Bounds on ground-state correlations in the ionic Hubbard model on the honeycomb lattice at n = 3/2

Spin-½ electrons move on an infinite two-dimensional lattice with sites A and B in each cell. Each cell's bonds, with the far end's cell offset in brackets, are A–B, B–A(1,0), B–A(0,1). Each site has three bonds.

  H = −Σ_bonds t T_ij + Σ_sites [U d_i + ε n_i],

with T_ij = Σ_σ (c†_iσ c_jσ + h.c.), n_i = n_i↑ + n_i↓ and d_i = n_i↑ n_i↓. Here t = 1 and U = 4; ε = −3 on A; ε = 3 on B. There are n = 3/2 electrons per site, or 3 per cell, and e is the ground-state energy per site. What can be proved about ⟨d(B00)⟩ and ⟨n(B00)⟩ and about other local means, in any ground state averaged over the translations and point symmetries of H? Sites are named by position, so B10 is site B of cell (1,0).

Bounds and proved ranges are rounded outwards (lower ends down, upper ends up). Percentages and ratios come from the printed numbers.

Averaging also over spin rotations changes none of the means bounded here. The state's expectation values (moments) have the given density, and obey four more kinds of constraint. Minimizing and maximizing a mean over all symmetric moments that do so is a semidefinite program, whose dual certifies the range.

Positivity: ⟨O†O⟩ ≥ 0 for every O on one bond, and for all linear combinations of the following. Operators are taken from windows: those of radius 0 to 2, counted in bonds, around the sites A00 B00 A01 hold 3, 8 and 17 sites. The largest supplies c_i; b_i. That of radius 1 supplies S_i; {n_i, n_i²}; c_i c_i; c†_i c_j; c_i c_j; ñ_i c_j; S_i c_j; c†_i c_j c_j; S_i S_j. Here a pair i, j is a bond; ñ_i = n_i − 1; b_iσ = (2n_i,−σ − 1)c_iσ; S is the spin. Adjoints and all spin components are included. Positivity is also imposed for all O on the sites A00 B00 A01 A10. These involve 747 moments and give e ≥ 0.2268.

Energy: a ground state lies below every trial state. Uncorrelated sites, filled at random so as to minimize just the on-site terms, have energy 0.5. A Hartree–Fock state in a tripled cell (local spins up to 0.46, hardly any net spin) gives e ≤ 0.2605. Separate strips holding 11/12 of the bonds, in matrix-product states of bond dimension 50, give e ≤ 0.2807. So the moments' energy is held below 0.2605.

Stationarity: ⟨[H, O]⟩ = 0 for every number-conserving O. A search among O of low degree gave 26 independent equations with no new moments, raising the bound to 0.2273. Examples follow. We write P_ij = c†_i↑ c†_i↓ c_j↓ c_j↑ + h.c., X_ij = Σ_σ (c†_iσ c_jσ + h.c.) n_i,−σ, Y_ij = Σ_σ (c†_iσ c_jσ + h.c.)(n_i,−σ − n_j,−σ)², S_ij = ½ c†_i σ c_j + h.c. (σ being the Pauli matrices) and R_kij = c†_k↑ c†_k↓ (c_i↓ c_j↑ + c_j↓ c_i↑) + h.c.
O = Σ_σ n_i,−σ c†_iσ c_jσ − h.c., with i = B10, j = A10, gives after merging equivalent terms
  4⟨d(B10)⟩ − ⟨n(A10) n(B10)⟩ + 4⟨S(A10)·S(B10)⟩ + 2⟨P(A10,B10)⟩ − 2⟨X(A10,B10)⟩ + 8⟨X(B10,A10)⟩ + 2⟨Y(A10,B10)⟩ + 2⟨X(B00,B10)⟩ − ⟨n(B10) T(A10,A11)⟩ + 4⟨S(B10)·S(A10,A11)⟩ + 2⟨R(B10,A10,A11)⟩ = 0.
Without stationarity, the moments found at the lowest and highest ⟨d(B00)⟩ make it −0.65 and 0.58.
O = Σ_σ c†_iσ c_jσ − h.c., with i = B10, j = A10, gives after merging equivalent terms
  −2⟨n(A10)⟩ + 2⟨n(B10)⟩ + 6⟨T(A10,B10)⟩ − 4⟨X(A10,B10)⟩ + 4⟨X(B10,A10)⟩ − 2⟨T(A10,A11)⟩ + 2⟨T(B00,B10)⟩ = 0.
Without stationarity, the moments found at the lowest and highest ⟨d(B00)⟩ make it −0.65 and 0.62.
O = Σ_σ n_i,−σ c†_iσ c_jσ − h.c., with i = A10, j = B10, gives after merging equivalent terms
  4⟨d(A10)⟩ − ⟨n(A10) n(B10)⟩ + 4⟨S(A10)·S(B10)⟩ + 2⟨P(A10,B10)⟩ − 4⟨X(A10,B10)⟩ − 2⟨X(B10,A10)⟩ + 2⟨Y(A10,B10)⟩ + 2⟨X(A10,A11)⟩ − ⟨n(A10) T(B00,B10)⟩ + 4⟨S(A10)·S(B00,B10)⟩ + 2⟨R(A10,B00,B10)⟩ = 0.
Without stationarity, the moments found at the lowest and highest ⟨d(B00)⟩ make it 0.63 and −0.58.

Stability: the state is a ground state of H − μN for some chemical potential μ, so ⟨O†[H − μN, O]⟩ ≥ 0. This is imposed for linear combinations of one-site operators from the window of radius 1. Since μ is unknown, they have to conserve N. For Hermitian O it is the sum rule ⟨[O, [H, O]]⟩ ≥ 0:
  O = d(B00) gives 3⟨X(B00,A00)⟩ ≥ 0;
  O = n(B00) gives 3⟨T(A00,B00)⟩ ≥ 0.

The table has the proved ranges as constraints are added, and then as some are weakened again.
constraints | ⟨d(B00)⟩ | ⟨n(B00)⟩ | seconds
single bonds and energy | 0.007 to 0.413 | 1.0077 to 1.4125 | <0.1
positivity and energy | 0.043 to 0.184 | 1.0392 to 1.1555 | 6
+ stationarity | 0.068 to 0.160 | 1.0658 to 1.1132 | 6
+ stability | 0.068 to 0.160 | 1.0658 to 1.1132 | 7
no energy ceiling | 0.057 to 0.927 | 1.0253 to 1.9122 | 5
no energy ceiling and no stability | 0.057 to 0.987 | 1.0253 to 1.9861 | 4
For ⟨d(B00)⟩, stationarity narrows the range by 35%. With no ceiling it is 9.5 times as wide, and there stability cuts 6.5% of the range. For ⟨n(B00)⟩, stationarity narrows the range by 59%. With no ceiling it is 19 times as wide, and there stability cuts 7.7% of the range.

With all constraints, the proved ranges are these, beside uncertified values.
mean | bonds apart | proved range | best trial state
⟨n(B00)⟩ | 0 | 1.0658 to 1.1132 | 1.0691
⟨n(A00)⟩ | 0 | 1.886 to 1.935 | 1.931
⟨d(B00)⟩ | 0 | 0.068 to 0.160 | 0.075
⟨d(A00)⟩ | 0 | 0.888 to 0.936 | 0.932
⟨T(A00,B00)⟩ | 1 | 0.296 to 0.450 | 0.307
⟨T(A00,A01)⟩ | 2 | −0.113 to −0.030 | −0.050
⟨T(B00,B01)⟩ | 2 | −0.486 to −0.055 | −0.094
⟨S(A00)·S(B00)⟩ | 1 | −0.033 to 0.007 | −0.007
⟨S(B00)·S(B01)⟩ | 2 | −0.331 to 0.250 | −0.106
⟨S(A00)·S(A01)⟩ | 2 | −0.013 to 0.008 | −0.0002
⟨n(A00) n(B00)⟩ | 1 | 2.038 to 2.080 | 2.043
⟨n(A00) n(A01)⟩ | 2 | 3.554 to 3.746 | 3.728
⟨n(B00) n(B01)⟩ | 2 | 1.126 to 1.299 | 1.141
⟨P(A00,B00)⟩ | 1 | −0.002 to 0.016 | 0.003

The sign of the spin correlation is left open for ⟨S(A00)·S(B00)⟩, ⟨S(B00)·S(B01)⟩ and ⟨S(A00)·S(A01)⟩. The ranges prove, for instance, ⟨n(A00)⟩ > ⟨n(B00)⟩, ⟨d(A00)⟩ > ⟨d(B00)⟩ and ⟨n(A00) n(A01)⟩ > ⟨n(B00) n(B01)⟩. The energy itself is known to 14% of the 0.2395 gained over the uncorrelated sites: 0.2273 ≤ e ≤ 0.2605.